H₆⁵⁺ as a triangle with its edges' midpoints, lowest π state: a lower bound from the local energy, built term by term

An electron moves around these fixed nuclei, with positions (x, y, z) in bohr:
  1: charge 1 at (8.08, 0, 0)
  2: charge 1 at (−4.04, 7, 0)
  3: charge 1 at (−4.04, −7, 0)
  4: charge 1 at (2.02, 3.5, 0)
  5: charge 1 at (−4.04, 0, 0)
  6: charge 1 at (2.02, −3.5, 0)
E is the lowest level that is odd in z. In atomic units, without the constant repulsion between the nuclei, H = −∇²/2 + V, where V is the sum over the nuclei of −(charge)/(distance from the nucleus). The lowest such state is χ = z times a positive function, as it has no nodes beyond those that its symmetry forces. Since ∇²χ = 0, ∇²(χf) = χΔf, where Δf = ∇²f + 2∇χ·∇f/χ.
A variational calculation with many Gaussians gives E ≈ −0.7910 (computed). The task is to prove a lower bound without a basis set.

Terms that are alike share a coefficient, and are written as sums:
  Σ is over all the nuclei
  Σ_A is over nuclei 1, 2 and 3
  Σ_B is over nuclei 4, 5 and 6
  Σ_K is over the pairs (1, 4), (1, 6), (2, 4), (2, 5), (3, 5) and (3, 6), 7.0 apart
  Σ_L is over the pairs (4, 5), (4, 6) and (5, 6), 7.0 apart
  Σ_T is over the triples (1, 4, 6), (2, 4, 5) and (3, 5, 6)
  Σ_U is over the triple (4, 5, 6)
Inside a sum, a, b and d are the electron's distances from the first, second and third nucleus. So |∇a| = 1 and Δa = 4/a, and c = ∇a·∇b is the cosine of the angle between the directions to the two nuclei. Also r² = x² + y² + z².

The local energy of φ = χ exp(−S) is
  W = Hφ/φ = V + ΔS/2 − |∇S|²/2.
For any state ψ of this symmetry, integration by parts gives ⟨ψ|H − W|ψ⟩ = ∫|∇ψ − ψ∇φ/φ|²/2 ≥ 0, so E ≥ inf W (Barta's inequality). Here S must be finite inside the region. It may have cusps, but no kink across a surface, which would add a delta function to W. W is concave in the coefficients of S, so optimizing them is a convex problem with one constraint for each configuration, and only a few constraints are active. Adding a multiple of f to S changes W at the rate Δf/2 − ∇S·∇f. It can raise the best bound by at most its coefficient times the sum of these rates, weighted by the active constraints' Lagrange multipliers. Limits are for ε → 0⁺. Where W diverges, the constraint is that its leading coefficient is not negative, and the rates are those of that coefficient. The rates use the printed coefficients. Multipliers and optimized values are only computed. The multipliers add up to 1, apart from those where W diverges, and negligible ones are left out. “Proved” means that W ≥ the bound was verified for all configurations by interval arithmetic on boxes, with 1/r as a coordinate far away, and with each pole bounded through its coefficient. Proved bounds are rounded down, and the gaps and their percentages come from the bounds and E as printed.

Start with S = α Σ_A(a) + β Σ_B(a), a product of orbitals on all the nuclei. W's poles at the nuclei must not be negative, so α ≥ 1/2 and β ≥ 1/2. But far away all the ∇a are parallel, so |∇S|² tends to at least 9, and the best bound is only −9/2. S needs each cusp only near its own nucleus.

Each new term comes from a scan of simple ones, with additive constants sized from the variational calculation. Every candidate in turn is added, with all the coefficients roughly optimized, and one is picked by how close its bound comes to the computed E, with a penalty for a long formula. The other candidates shown are sampled afterwards, favouring those that gain, but leaving out any that beat it or nearly tie. Pairs of the candidates shown are tried too, though some may be skipped. A pair is kept only if it looks clearly better than those tried that include the term picked and have no tiny coefficient. The search also tries dropping a term that it added earlier, or changing any additive constant in it. These tries are reported only when they are adopted.

Round 1. About 140 candidates are tried for a term γf, including these:
  f = ln(0.5 Σ_A(exp(−0.25a)) + Σ_B(exp(−0.25a))).
  f = Σ_K(1/(30 + ab)), Δf = Σ_K(−4a/(b(30 + ab)²) − 4b/(a(30 + ab)²) − 2c/(30 + ab)² + 2a²/(30 + ab)³ + 2b²/(30 + ab)³ + 4abc/(30 + ab)³).
  f = z²/(10 + r²), Δf = 6/(10 + r²) − 18z²/(10 + r²)² + 8r²z²/(10 + r²)³.
  f = ln(Σ(1/(50 + a²))), for which, with m for the sum, ∇m = Σ((−2a/(50 + a²)²)∇a), Δm = Σ(8a²/(50 + a²)³ − 10/(50 + a²)²) and Δf = Δm/m − |∇m|²/m².
  f = Σ_K((a − b)²/(a + b)²), Δf = Σ_K(8(a − b)/(a(a + b)²) − 8(a − b)/(b(a + b)²) + 4(1 − c)/(a + b)² − 8(a − b)²/(a(a + b)³) − 8(a − b)²/(b(a + b)³) + 12(1 + c)(a − b)²/(a + b)⁴).
With all the coefficients optimized again:
  f | best γ | bound
  ln(0.5 Σ_A(exp(−0.25a)) + Σ_B(exp(−0.25a))) | −3.3 | −0.805
  Σ_K(1/(30 + ab)) | −66 | −0.860
  z²/(10 + r²) | no gain (meaning under about 1% of what is left to gain)
  ln(Σ(1/(50 + a²))) | no gain
  Σ_K((a − b)²/(a + b)²) | −1.3 | −0.912
Keep ln(0.5 Σ_A(exp(−0.25a)) + Σ_B(exp(−0.25a))), so that S = α Σ_A(a) + β Σ_B(a) + γ ln(0.5 Σ_A(exp(−0.25a)) + Σ_B(exp(−0.25a))).
With γ = −3.35, β = −0.01 and α = 0.07, E ≥ −0.8058 is proved, which leaves a gap of 0.015 to the computed E.
At the optimum, the active constraints are:
  (1) (0, 0, 2.8), 4.9 from nuclei 4, 5 and 6: multiplier 0.84
  (2) (9.7, 0, 0), 1.6 from nucleus 1: multiplier 0.14
  (3) (2.9, 4.9, 0), 1.7 from nucleus 4: multiplier 0.02

Round 2. About 130 candidates are tried for a term δf, including these:
  f = Σ_K((a − b)³), Δf = Σ_K(−12a²/b + 48a + 12b²/a − 48b − 12ac + 12bc).
  f = Σ_B(1/(10 + a²)), Δf = Σ_B(8a²/(10 + a²)³ − 10/(10 + a²)²).
  f = ln(2 Σ_A(exp(−0.5a)) + Σ_B(exp(−0.5a))).
  f = √(30 + r²), Δf = 5/√(30 + r²) − r²/((30 + r²)√(30 + r²)).
  f = Σ_T(1/(a + b + d)).
With all the coefficients optimized again:
  f | rates at (1), (2), (3) | weighted sum | best δ | bound
  Σ_K((a − b)³) | 43, 220, −29 | 66 | 0.00025 | −0.7974
  Σ_B(1/(10 + a²)) | 0.0015, 0.0047, −0.0061 | 0.0018 | 4.8 | −0.7991
  ln(2 Σ_A(exp(−0.5a)) + Σ_B(exp(−0.5a))) | 0.036, −0.11, −0.12 | 0.012 | 0.17 | −0.8039
  √(30 + r²) | 0.164, −0.656, −0.290 | 0.040 | 0.68 | −0.7983
  Σ_T(1/(a + b + d)) | −0.00031, 0.0077, 0.0044 | 0.00091 | 4.6 | −0.8019
Keep Σ_K((a − b)³), so that S = α Σ_A(a) + β Σ_B(a) + γ ln(0.5 Σ_A(exp(−0.25a)) + Σ_B(exp(−0.25a))) + δ Σ_K((a − b)³).
With δ = 0.00025, γ = −3.6, β = −0.008 and α = 0.046, E ≥ −0.7975 is proved, which leaves a gap of 0.0065.
At the optimum, the active constraints are:
  (1) (2.7, 0, 2.8), 4.5 from nuclei 4 and 6: multiplier 0.54
  (2) (1.8, 3.2, 2.9), 2.9 from nucleus 4: multiplier 0.46
  (3) (ε − 4.04, 0, 0), on nucleus 5: εW → 2β − 0.323γ − 588δ − 1 (to three digits), multiplier 0.03

Round 3. About 130 candidates are tried for a term ηf, including these:
  f = Σ_B(ln(3 + a²)), Δf = Σ_B(10/(3 + a²) − 4a²/(3 + a²)²).
  f = Σ_A(ln(3 + a²)), Δf = Σ_A(10/(3 + a²) − 4a²/(3 + a²)²).
  f = √(10 + r²), Δf = 5/√(10 + r²) − r²/((10 + r²)√(10 + r²)).
  f = √(3 + r²), Δf = 5/√(3 + r²) − r²/((3 + r²)√(3 + r²)).
With all the coefficients optimized again:
  f | rates at (1), (2), (3) | weighted sum | best η | bound
  Σ_B(ln(3 + a²)) | −0.029, −0.10, 0 | −0.062 | −0.15 | −0.7950
  Σ_A(ln(3 + a²)) | 0.017, −0.051, 0 | −0.014 | −0.18 | −0.7953
  √(10 + r²) | 0.047, −0.086, 0 | −0.014 | −0.034 | −0.7969
  √(3 + r²) | 0.029, −0.12, 0 | −0.040 | −0.0073 | −0.7971
Keep Σ_B(ln(3 + a²)), so that S = α Σ_A(a) + β Σ_B(a) + γ ln(0.5 Σ_A(exp(−0.25a)) + Σ_B(exp(−0.25a))) + δ Σ_K((a − b)³) + η Σ_B(ln(3 + a²)).
With η = −0.16, δ = 0.0002, γ = −3.93, β = 0.05 and α = 0.0008, E ≥ −0.7951 is proved, which leaves a gap of 0.0041.
At the optimum, the active constraints are:
  (1) (3.32, 0, 3.08), 4.8 from nuclei 4 and 6: multiplier 0.5
  (2) (0, 0, 0), 4.0 from nuclei 4, 5 and 6: multiplier 0.19
  (3) (2, 3.5, 4.3), 4.3 from nucleus 4: multiplier 0.16
  (4) (2.6, 4.5, 1.2), 1.7 from nucleus 4: multiplier 0.15

Round 4. About 120 candidates are tried for a term ζf, including these:
  f = Σ_A(1/(10 + a²)), Δf = Σ_A(8a²/(10 + a²)³ − 10/(10 + a²)²).
  f = (x³ − 3xy²)/(30 + r²)³, Δf = −66x³/(30 + r²)⁴ + 198xy²/(30 + r²)⁴ + 48r²x³/(30 + r²)⁵ − 144r²xy²/(30 + r²)⁵.
  f = Σ_B(ln(1 + a)), Δf = Σ_B(4/(a(1 + a)) − 1/(1 + a)²).
  f = Σ_L(ab/(1 + a + b)), Δf = Σ_L(4a/(b(1 + a + b)) + 4b/(a(1 + a + b)) + 2c/(1 + a + b) − 2a(3 + c)/(1 + a + b)² − 2b(3 + c)/(1 + a + b)² + 4ab(1 + c)/(1 + a + b)³).
  f = Σ_A(1/(3 + a²)), Δf = Σ_A(8a²/(3 + a²)³ − 10/(3 + a²)²).
  f = Σ_U(abd/(a + b + d)³).
With all the coefficients optimized again:
  f | rates at (1), (2), (3), (4) | weighted sum | best ζ | bound
  Σ_A(1/(10 + a²)) | 0.000089, −0.00081, 0.0019, 0.00092 | 0.00033 | 1.2 | −0.7948
  (x³ − 3xy²)/(30 + r²)³ | −0.000114, 0, 0.0000334, 0.000238 | −0.000016 | −16 | −0.7948
  Σ_B(ln(1 + a)) | −0.0568, 0.236, −0.151, 0.00340 | −0.0072 | −0.17 | −0.7942
  Σ_L(ab/(1 + a + b)) | −0.146, 0.487, −0.517, 0.263 | −0.024 | −0.015 | −0.7948
  Σ_A(1/(3 + a²)) | 0.00041, −0.00076, 0.0024, 0.0014 | 0.00065 | 0.58 | −0.7948
  Σ_U(abd/(a + b + d)³) | −0.00058, −0.0034, −0.00073, 0.0026 | −0.00066 | −1.1 | −0.7945
Keep Σ_B(ln(1 + a)), so that S = α Σ_A(a) + β Σ_B(a) + γ ln(0.5 Σ_A(exp(−0.25a)) + Σ_B(exp(−0.25a))) + δ Σ_K((a − b)³) + η Σ_B(ln(3 + a²)) + ζ Σ_B(ln(1 + a)).
With ζ = −0.17, η = −0.13, δ = 0.00011, γ = −3.92, β = 0.081 and α = −0.0258, E ≥ −0.7944 is proved, which leaves a gap of 0.0034.
At the optimum, the active constraints are:
  (1) (3.31, 0, 3.15), 4.9 from nuclei 4 and 6: multiplier 0.61
  (2) (0, 0, 0), 4.0 from nuclei 4, 5 and 6: multiplier 0.19
  (3) (1.8, 3, 4.3), 4.3 from nucleus 4: multiplier 0.1
  (4) (2.6, 4.6, 0), 1.2 from nucleus 4: multiplier 0.08
  (5) (10.2, 0, 0), 2.1 from nucleus 1: multiplier 0.02

Round 5. About 110 candidates are tried for a term κf, including these:
  f = ln(0.7 Σ_A(exp(−0.5a)) + Σ_B(exp(−0.5a))).
  f = Σ_K(b/(3 + a)), Δf = Σ_K(4/(b(3 + a)) − 4b/(a(3 + a)²) − 2c/(3 + a)² + 2b/(3 + a)³).
  f = Σ_L(ln(3 + (a − b)²)), Δf = Σ_L(8(a − b)/(a(3 + (a − b)²)) − 8(a − b)/(b(3 + (a − b)²)) + 4(1 − c)/(3 + (a − b)²) + 8(a − b)²(c − 1)/(3 + (a − b)²)²).
  f = Σ_L(ln(10 + (a − b)²)), Δf = Σ_L(8(a − b)/(a(10 + (a − b)²)) − 8(a − b)/(b(10 + (a − b)²)) + 4(1 − c)/(10 + (a − b)²) + 8(a − b)²(c − 1)/(10 + (a − b)²)²).
  f = Σ_K(b/(1 + a)), Δf = Σ_K(4/(b(1 + a)) − 4b/(a(1 + a)²) − 2c/(1 + a)² + 2b/(1 + a)³).
With all the coefficients optimized again:
  f | rates at (1), (2), (3), (4), (5) | weighted sum | best κ | bound
  ln(0.7 Σ_A(exp(−0.5a)) + Σ_B(exp(−0.5a))) | 0.068, −0.11, 0.15, −0.34, 0.056 | 0.0095 | 0.080 | −0.7938
  Σ_K(b/(3 + a)) | −0.0439, 0.213, −0.0926, 0.0289, −0.240 | 0.0019 | no gain
  Σ_L(ln(3 + (a − b)²)) | 0.40, 3.0, 0.093, −0.46, 0.087 | 0.79 | 0.0012 | −0.7938
  Σ_L(ln(10 + (a − b)²)) | 0.080, 0.90, 0.011, −0.55, −0.033 | 0.18 | 0.0062 | −0.7936
  Σ_K(b/(1 + a)) | −0.052, 0.25, −0.097, 0.044, −0.016 | 0.0093 | no gain
Keep Σ_L(ln(10 + (a − b)²)), so that S = α Σ_A(a) + β Σ_B(a) + γ ln(0.5 Σ_A(exp(−0.25a)) + Σ_B(exp(−0.25a))) + δ Σ_K((a − b)³) + η Σ_B(ln(3 + a²)) + ζ Σ_B(ln(1 + a)) + κ Σ_L(ln(10 + (a − b)²)).
With κ = 0.006, ζ = −0.19, η = −0.13, δ = 0.00008, γ = −3.95, β = 0.0817 and α = −0.0292, E ≥ −0.7937 is proved, which leaves a gap of 0.0027.

In all, S = −0.0292 Σ_A(a) + 0.0817 Σ_B(a) − 3.95 ln(0.5 Σ_A(exp(−0.25a)) + Σ_B(exp(−0.25a))) + 0.00008 Σ_K((a − b)³) − 0.13 Σ_B(ln(3 + a²)) − 0.19 Σ_B(ln(1 + a)) + 0.006 Σ_L(ln(10 + (a − b)²))
gives E ≥ −0.7937. The gap is 0.34% of the binding energy, −E.